Casimir inequalities for a spin-(½, 1, ½) Heisenberg strip with three sites, one triangle and one pentagon per cell

Each cell n ∈ ℤ has spins aₙ, bₙ and cₙ of lengths ½, 1 and ½ (ħ = 1), and

H = Σₙ [aₙ·bₙ + aₙ·cₙ + cₙ·aₙ₊₁ + bₙ·bₙ₊₁ + cₙ·cₙ₊₁].

Bound the ground-state energy per cell, e, in exact rationals by adding angular momenta.

Bounds and percentage ranges are rounded outwards (lower ends down, upper ends up), but a fraction's decimal after ≈ is rounded to the nearest. The gap and percentages come from the printed bounds.

Averaged over n, let x = ⟨aₙ·bₙ⟩, y = ⟨aₙ·cₙ + cₙ·aₙ₊₁⟩/2, z = ⟨bₙ·bₙ₊₁⟩ and u = ⟨cₙ·cₙ₊₁⟩, so that e = x + 2y + z + u. A block here is two groups of spins, with one coupling inside each and one between them. The pairs in a group of total length A add up to [A(A + 1) − Σs(s + 1)]/2, and groups of lengths A ≥ B have a scalar product in [−B(A + 1), AB]. A block's lowest level, averaged over its images under the lattice's symmetries, is a linear inequality on the means, and a linear program combines these.

Single bonds give x ≥ −1, y ≥ −3/4, z ≥ −2 and u ≥ −3/4, so e ≥ −1 − 3/2 − 2 − 3/4 = −21/4 = −5.25.

Blocks of three spins:
- (c₁ + a₂ + c₂)² ≥ 3/4 (spin ½ or more) puts its three pairs' sum at or above (3/4 − 3×3/4)/2, so 2y + u ≥ −3/4 (the last optimum had −9/4).
- b₂·(b₁ + b₃) ≥ −1×(2 + 1), so z ≥ −3/2 (was −2).
Then e = x + (2y + u) + z ≥ −1 − 3/4 − 3/2 = −13/4 = −3.25. An optimal point is x = −1, y = −1/4, z = −3/2, u = −1/4.

Blocks of four spins:
- b₂·(b₁ + a₂ + b₃) ≥ −1×(5/2 + 1), so x + 2z ≥ −7/2 (was −4).
Then e = (1/2)x + (1/2)(x + 2z) + (2y + u) ≥ −1/2 − 7/4 − 3/4 = −3. An optimal point is x = −1, y = −1/8, z = −5/4, u = −1/2. Such blocks of five or six gain nothing in x, y, z and u alone.

Bring in the uncoupled p = ⟨bₙ·cₙ + cₙ·bₙ₊₁⟩/2, which must cancel in the end:
- With c₁ + b₂ + c₂ of length 0, 1 or 2, 4 a₂·(c₁ + b₂ + c₂) + c₁·b₂ + c₁·c₂ + b₂·c₂ is at least 0 − 7/4 = −7/4, −4 − 3/4 = −19/4 or −6 + 5/4 = −19/4, so 4x + 8y + u + 2p ≥ −19/4.
- c₂·(c₁ + c₃) ≥ −½×(1 + 1), so u ≥ −1/2.
- With c₁ + c₂ of length 0 or 1, −b₂·(c₁ + c₂) + c₁·c₂ is at least 0 − 3/4 = −3/4 or −1 + 1/4 = −3/4, so u − 2p ≥ −3/4.
Then e = (1/8)(4x + 8y + u + 2p) + (1/2)(x + 2z) + (1/2)(2y + u) + (1/4)u + (1/8)(u − 2p) ≥ −19/32 − 7/4 − 3/8 − 1/8 − 3/32 = −47/16 = −2.9375. An optimal point is x = −7/8, y = −1/8, z = −21/16, u = −1/2, p = 1/8.

Bring in the uncoupled q = ⟨aₙ·bₙ₊₁ + bₙ·aₙ₊₁⟩/2, r = ⟨aₙ·cₙ₊₁ + cₙ·aₙ₊₂⟩/2 and t = ⟨cₙ·cₙ₊₂⟩, which must cancel in the end:
- With a₂ + b₂ of length ½ or 3/2, (b₁ + b₃)·(a₂ + b₂) + 2 a₂·b₂ is at least −3/2 − 2 = −7/2 or −9/2 + 1 = −7/2, so x + z + q ≥ −7/4.
- With c₁ + c₂ + a₃ of length ½ or 3/2, −3 b₂·(c₁ + c₂ + a₃) + 2 (c₁·c₂ + c₁·a₃ + c₂·a₃) is at least −3/2 − 3/2 = −3 or −9/2 + 3/2 = −3, so 2y + 2u − 6p − 3q + 2r ≥ −3.
- With c₁ + a₂ + c₃ of length ½ or 3/2, 3 c₂·(c₁ + a₂ + c₃) + c₁·a₂ + c₁·c₃ + a₂·c₃ is at least −9/4 − 3/4 = −3 or −15/4 + 3/4 = −3, so 4y + 6u + r + t ≥ −3.
- With c₁ + a₂ of length 0 or 1, −2 c₃·(c₁ + a₂) + c₁·a₂ is at least 0 − 3/4 = −3/4 or −1 + 1/4 = −3/4, so y − 2r − 2t ≥ −3/4.
- (c₁ + c₂ + c₃)² ≥ 3/4 (spin ½ or more) puts its three pairs' sum at or above (3/4 − 3×3/4)/2, so 2u + t ≥ −3/4.
Then e = (1/9)(4x + 8y + u + 2p) + (4/9)(x + 2z) + (1/9)(x + z + q) + (2/5)(2y + u) + (1/27)(2y + 2u − 6p − 3q + 2r) + (2/45)(4y + 6u + r + t) + (8/135)(y − 2r − 2t) + (2/27)(2u + t) ≥ −19/36 − 14/9 − 7/36 − 3/10 − 1/9 − 2/15 − 2/45 − 1/18 = −263/90 ≈ −2.9222. An optimal point is x = −38/45, y = −3/20, z = −239/180, u = −9/20, p = 5/36, q = 19/45, r = 3/20, t = 3/20.

All two-group blocks of up to six among seven consecutive spins (ordered a₁, b₁, c₁, a₂, …), with 13 unknowns, give e ≥ −2.8666 from 12 inequalities, a separate certificate that is not printed. The uncoupled p, q, r and t were picked with hindsight, by trying subsets of the means in this program's certificate.

From above, take products of blocks in which two groups at full length are coupled to their least total spin. The projection theorem gives the moments, and a bond between blocks has their product. Periods of 1, 2 and 3 cells were searched.
- Single spins, repeated every two cells: point a₁, b₂, c₂ up and b₁, c₁, a₂ down. Then x = −1/2, y = (2×1/4 − 2×1/4)/4 = 0, z = −1 and u = −1/4, so e ≤ −7/4 = −1.75.
- Pairs, repeated every two cells: couple c₁ with c₂ to a singlet, so that ⟨c₁·c₂⟩ = −3/4; point a₁, b₂ up and b₁, a₂ down. Then x = −1/2, y = 0, z = −1 and u = (−3/4 + 0)/2 = −3/8, so e ≤ −15/8 = −1.875.
- Up to five spins, repeated every two cells: couple a₁ + b₂ (spin 3/2) with b₁ + a₂ (spin 3/2) to a singlet, so that, for example, ⟨a₁·a₂⟩ = −5/12, ⟨b₁·b₂⟩ = −5/3 and ⟨a₁·b₁⟩ = −5/6; couple c₁ with c₂ to a singlet, so that ⟨c₁·c₂⟩ = −3/4. Then x = −5/6, y = 0, z = (−5/3 + 0)/2 = −5/6 and u = (−3/4 + 0)/2 = −3/8, so e ≤ −49/24 ≈ −2.0417.

Numerically, locally translation-invariant density matrices on 9 spins certify e ≥ −2.660 (0.6 s for the best cluster tried), and a matrix-product state of bond dimension 32 certifies e ≤ −2.534 (2 s). The gap between the rational bounds −2.8666 (from all two-group blocks) and −49/24 is 0.825, about 33% of |e| ≈ 2.534. By the numerical bounds, the rational lower bound's own error is 25 to 41% of that gap.

The matrix-product state has x = −0.748, y = −0.111, z = −1.201, u = −0.363, p = 0.045, q = 0.385, r = 0.058 and t = 0.133 (uncertified). Its excess over −263/90, which includes its own error, is the sum of each inequality's slack times its multiplier:

inequality | slack | multiplier | product
4x + 8y + u + 2p ≥ −19/4 | 0.597 | 1/9 | 0.066
x + 2z ≥ −7/2 | 0.350 | 4/9 | 0.156
x + z + q ≥ −7/4 | 0.186 | 1/9 | 0.021
2y + u ≥ −3/4 | 0.165 | 2/5 | 0.066
2y + 2u − 6p − 3q + 2r ≥ −3 | 0.743 | 1/27 | 0.028
4y + 6u + r + t ≥ −3 | 0.569 | 2/45 | 0.025
y − 2r − 2t ≥ −3/4 | 0.257 | 8/135 | 0.015
2u + t ≥ −3/4 | 0.157 | 2/27 | 0.012

These products, from the rounded means, add up to 0.389.

With coupling J on the u bonds, e = x + 2y + z + Ju. Keep to coupled pairs. Other blocks then matter too:
- c₁·(a₁ + a₂) ≥ −½×(1 + 1), so y ≥ −1/2.
- a₂·(c₁ + b₂ + c₂) ≥ −½×(2 + 1), so x + 2y ≥ −3/2.

J | optimal x, y, z, u | e ≥
0 to 1/2 | −1/2, −1/2, −3/2, 1/4 | −3 + (1/4)J
1/2 to 1 | −1, −1/4, −5/4, −1/4 | −11/4 − (1/4)J
1 to 4 | −1, −1/8, −5/4, −1/2 | −5/2 − (1/2)J